Josephson-coupled rotors on a tree of six sites

Each site has an angle θᵢ of period 2π, with Lᵢ = −i∂/∂θᵢ and θᵢⱼ = θᵢ − θⱼ. Enclose the lowest eigenvalue E₀ of
  (a) H = 2L₁² + L₂² + L₃² + 2L₄² + 2L₅² + 2L₆² − 16 cos θ₁₂ − 30 cos θ₂₃ − 12 cos θ₃₄ − 16 cos θ₄₅ − 16 cos θ₄₆
  (b) H = 3L₁² + 3L₂² + L₃² + L₄² + L₅² + L₆² − 6 cos θ₁₂ − 6 cos θ₂₃ − 6 cos θ₃₄ − 16 cos θ₄₅ − 16 cos θ₄₆
  (c) H = L₁² + 3L₂² + L₃² + L₄² + L₅² + L₆² − 60 cos θ₁₂ − 60 cos θ₂₃ − 16 cos θ₃₄ − 60 cos θ₄₅ − 60 cos θ₄₆
  (d) H = 3L₁² + 3L₂² + 3L₃² + L₄² + 3L₅² + 3L₆² − 40 cos θ₁₂ − 40 cos θ₂₃ − 12 cos θ₃₄ − 12 cos θ₄₅ − 12 cos θ₄₆

Bounds are rounded outwards (lower ones down, upper ones up). Percentages come from the rounded numbers as printed.

(a) For positive ψ, the least value of Hψ/ψ is a lower bound (Barta). Take ln ψ = cos θ₁₂ + (5/2) cos θ₂₃ + (1/2) cos θ₃₄ + cos θ₄₅ + cos θ₄₆. With aᵢⱼ for its coefficients and sᵢ = Σⱼ aᵢⱼ, Lᵢ²ψ/ψ = Σⱼ aᵢⱼ cos θᵢⱼ − (Σⱼ aᵢⱼ sin θᵢⱼ)², and by Cauchy–Schwarz the square is at most sᵢΣⱼ aᵢⱼ sin²θᵢⱼ. The sites have s = 1, 7/2, 3, 5/2, 1, 1. For H = Σ CᵢLᵢ² − Σ Jᵢⱼ cos θᵢⱼ, a bond with cosine c then contributes at least −aᵢⱼ(Cᵢsᵢ + Cⱼsⱼ)(1 − c²) − [Jᵢⱼ − aᵢⱼ(Cᵢ + Cⱼ)]c:
  1–2: −(11/2)(1 − c²) − 13c ≥ −13, at c = 1
  2–3: −(65/4)(1 − c²) − 25c ≥ −1345/52, at c = 10/13
  3–4: −4(1 − c²) − (21/2)c ≥ −21/2, at c = 1
  4–5, 4–6: −7(1 − c²) − 12c ≥ −85/7, at c = 6/7
Adding the minima, E₀ ≥ −73.6511.

For an upper bound, take cos⁶(θ₁₂/2) cos¹⁰(θ₂₃/2) cos⁴(θ₃₄/2) cos⁴(θ₄₅/2) cos⁴(θ₄₆/2). These bonds form a tree, so their angles are independent. A power n has ⟨cos θ⟩ = n/(n + 1), and adds n²/(8n − 4) to ⟨L²⟩ at each end. So ⟨H⟩ = 3·(9/11) + 2·(25/19) + 3·(4/7) + 4·(4/7) + 4·(4/7) − 16·(6/7) − 30·(10/11) − 12·(4/5) − 16·(4/5) − 16·(4/5) ≤ −64.8151.

Hence −73.6511 ≤ E₀ ≤ −64.8151, a gap of 35% of the trial energy's height above the classical minimum (90 − 64.8151 = 25.1849).

(b) Take ln ψ = (1/2) cos θ₁₂ + (1/2) cos θ₂₃ + (1/2) cos θ₃₄ + (3/2) cos θ₄₅ + (3/2) cos θ₄₆. The sites have s = 1/2, 1, 1, 7/2, 3/2, 3/2. The bonds give
  1–2: −(9/4)(1 − c²) − 3c ≥ −13/4, at c = 2/3
  2–3: −2(1 − c²) − 4c ≥ −4, at c = 1
  3–4: −(9/4)(1 − c²) − 5c ≥ −5, at c = 1
  4–5, 4–6: −(15/2)(1 − c²) − 13c ≥ −197/15, at c = 13/15
Adding the minima, E₀ ≥ −2311/60 ≥ −38.5167.

For an upper bound, take cos²(θ₁₂/2) cos²(θ₂₃/2) cos⁴(θ₃₄/2) cos⁸(θ₄₅/2) cos⁸(θ₄₆/2). So ⟨H⟩ = 6·(1/3) + 4·(1/3) + 2·(4/7) + 2·(16/15) + 2·(16/15) − 6·(2/3) − 6·(2/3) − 6·(4/5) − 16·(8/9) − 16·(8/9) ≤ −32.5015.

Hence −38.5167 ≤ E₀ ≤ −32.5015, a gap of 34% of the trial energy's height above the classical minimum (50 − 32.5015 = 17.4985).

(c) Take ln ψ = 2 cos θ₁₂ + 2 cos θ₂₃ + (1/2) cos θ₃₄ + 3 cos θ₄₅ + 3 cos θ₄₆. The sites have s = 2, 4, 5/2, 13/2, 3, 3. The bonds give
  1–2: −28(1 − c²) − 52c ≥ −365/7, at c = 13/14
  2–3: −29(1 − c²) − 52c ≥ −1517/29, at c = 26/29
  3–4: −(9/2)(1 − c²) − 15c ≥ −15, at c = 1
  4–5, 4–6: −(57/2)(1 − c²) − 54c ≥ −2055/38, at c = 18/19
Adding the minima, E₀ ≥ −227.6111.

For an upper bound, take cos¹⁰(θ₁₂/2) cos¹⁰(θ₂₃/2) cos⁸(θ₃₄/2) cos¹⁴(θ₄₅/2) cos¹⁴(θ₄₆/2). So ⟨H⟩ = 4·(25/19) + 4·(25/19) + 2·(16/15) + 2·(49/27) + 2·(49/27) − 60·(10/11) − 60·(10/11) − 16·(8/9) − 60·(14/15) − 60·(14/15) ≤ −215.3942.

Hence −227.6111 ≤ E₀ ≤ −215.3942, a gap of 30% of the trial energy's height above the classical minimum (256 − 215.3942 = 40.6058).

(d) Take ln ψ = (3/2) cos θ₁₂ + (3/2) cos θ₂₃ + (1/2) cos θ₃₄ + cos θ₄₅ + cos θ₄₆. The sites have s = 3/2, 3, 2, 5/2, 1, 1. The bonds give
  1–2: −(81/4)(1 − c²) − 31c ≥ −10405/324, at c = 62/81
  2–3: −(45/2)(1 − c²) − 31c ≥ −1493/45, at c = 31/45
  3–4: −(17/4)(1 − c²) − 10c ≥ −10, at c = 1
  4–5, 4–6: −(11/2)(1 − c²) − 8c ≥ −185/22, at c = 8/11
Adding the minima, E₀ ≥ −92.1102.

For an upper bound, take cos⁶(θ₁₂/2) cos⁶(θ₂₃/2) cos⁴(θ₃₄/2) cos⁴(θ₄₅/2) cos⁴(θ₄₆/2). So ⟨H⟩ = 6·(9/11) + 6·(9/11) + 4·(4/7) + 4·(4/7) + 4·(4/7) − 40·(6/7) − 40·(6/7) − 12·(4/5) − 12·(4/5) − 12·(4/5) ≤ −80.6961.

Hence −92.1102 ≤ E₀ ≤ −80.6961, a gap of 32% of the trial energy's height above the classical minimum (116 − 80.6961 = 35.3039).